A two-dimensional donor in a 135° sector: hypervirial bounds

In effective atomic units, H = −½∇² − 2/r acts in the 2D continuum region r < 4, 0 < φ < 3π/4, with ψ = 0 at r = 4 and ψ = 0 on the flat part of the boundary. The wave function is regular at r = 0. Use moments of the density to locate E, the second level with the angular factor sin(4φ/3), and its force on the wall at r = R = 4, meaning −∂E/∂R at fixed potential. Levels are counted within that sector.

Bounds, including intermediate ones, are rounded outwards (lower ones down, upper ones up). Gaps come from the printed numbers.

With r = 4x and e = 32E, u = √r × (radial function) obeys −u″ + Qu = eu, where Q = (55/36)/x² − 16/x. Let ∫u² dx = 1 and w = u′(1)². For g(0) = 0, the commutator with g∂ + ∂g gives ⟨Dg⟩ = g(1)w, where Dg = ½g‴ + 2(e − Q)g′ − Q′g. So
  g = x: w = 2e + 16⟨1/x⟩
  g = x²: w = 4e⟨x⟩ − (55/18)⟨1/x⟩ + 48
  g = x³: w = 6e⟨x²⟩ − 28/9 + 80⟨x⟩
  g = x⁴: w = 8e⟨x³⟩ + (17/6)⟨x⟩ + 112⟨x²⟩
  g = x⁵: w = 10e⟨x⁴⟩ + (160/9)⟨x²⟩ + 144⟨x³⟩
  g = x⁶: w = 12e⟨x⁵⟩ + (805/18)⟨x³⟩ + 176⟨x⁴⟩
  g = x⁷: w = 14e⟨x⁶⟩ + (260/3)⟨x⁴⟩ + 208⟨x⁵⟩
  g = x⁸: w = 16e⟨x⁷⟩ + (2639/18)⟨x⁵⟩ + 240⟨x⁶⟩
If Dg > 0 inside and g(1) ≤ 0, the two sides have opposite signs, so no level has that e. Dg is linear in e, so checking two energies excludes all between. The windows below are placed knowing the levels, from local-energy bounds.

g = 2x − 39x² + 177x³ − 262x⁴ + 351x⁶ − 320x⁷ + 91x⁸ has g(1) = 0 and
  x·Dg = e(4x − 156x² + 1062x³ − 2096x⁴ + 4212x⁶ − 4480x⁷ + 1456x⁸) + 907/6 − (7268/3)x + (40253/3)x² − 29344x³ + (31395/2)x⁴ + (102128/3)x⁵ − (957931/18)x⁶ + 21840x⁷.
At e = −8 that is 907/6 − (7364/3)x + (43997/3)x² − 37840x³ + (64931/2)x⁴ + (102128/3)x⁵ − (1564459/18)x⁶ + 57680x⁷ − 11648x⁸, which stays above 0.15 on 0 < x < 1, coming closest near x = 0.52.
At e = −5 that is 907/6 − (7328/3)x + (42593/3)x² − 34654x³ + (52355/2)x⁴ + (102128/3)x⁵ − (1337011/18)x⁶ + 44240x⁷ − 7280x⁸, which stays above 1 on 0 < x < 1, coming closest near x = 0.17.
This excludes −8 ≤ e ≤ −5.

g = x + 4x² − 189x³ + 1029x⁴ − 2339x⁵ + 2652x⁶ − 1491x⁷ + 333x⁸ has g(1) = 0 and
  x·Dg = e(2x + 16x² − 1134x³ + 8232x⁴ − 23390x⁵ + 31824x⁶ − 20874x⁷ + 5328x⁸) + 34/9 + 780x − (24409/2)x² + (662992/9)x³ − (654638/3)x⁴ + 337532x⁵ − (522613/2)x⁶ + 79920x⁷.
At e = 0 that is 34/9 + 780x − (24409/2)x² + (662992/9)x³ − (654638/3)x⁴ + 337532x⁵ − (522613/2)x⁶ + 79920x⁷, which stays above 0.28 on 0 < x < 1, coming closest near x = 0.55.
At e = 5 that is 34/9 + 790x − (24249/2)x² + (611962/9)x³ − (531158/3)x⁴ + 220582x⁵ − (204373/2)x⁶ − 24450x⁷ + 26640x⁸, which stays above 0.4 on 0 < x < 1, coming closest near x = 0.65.
This excludes 0 ≤ e ≤ 5.

Local-energy bounds show that the second level is the only one between e = 5 and 41, with the next Δ ≈ 52.7 higher. For each degree of g, linear programs extend chains of excluded windows inwards from those two values until the steps become small, each aimed part of the way to the known level and checked exactly. On what is left, any g with g(1) = 1 puts w between the extremes of Dg.
degree | new windows | e ≥ | e ≤ | gap/Δ | w ≥ | w ≤ | seconds
4 | 0 | 5 | 41 | 0.68 | – | – | 0.05
6 | 0 | 5 | 41 | 0.68 | – | – | 0.07
8 | 2 | 6 | 41 | 0.66 | – | – | 0.1
10 | 6 | 13 | 41 | 0.53 | – | – | 0.3
12 | 30 | 14.96 | 15.20 | 0.0046 | 72.36 | 72.86 | 1
14 | 18 | 15.1014 | 15.1067 | 1.0e-4 | 72.653 | 72.665 | 0.9
16 | 18 | 15.103407 | 15.103476 | 1.3e-6 | 72.65746 | 72.65763 | 1
The best of these give 0.4719814 ≤ E ≤ 0.4719837, and the force w/(2R³) = w/128 lies between 0.5676364 and 0.5676378.

The eigenfunction has e ≈ 15.10, ⟨1/x⟩ ≈ 2.653, ⟨x⟩ ≈ 0.5423 and ⟨x²⟩ ≈ 0.3573 (uncertified), so the first relation reads w ≈ 30.20 + 42.45 ≈ 72.7.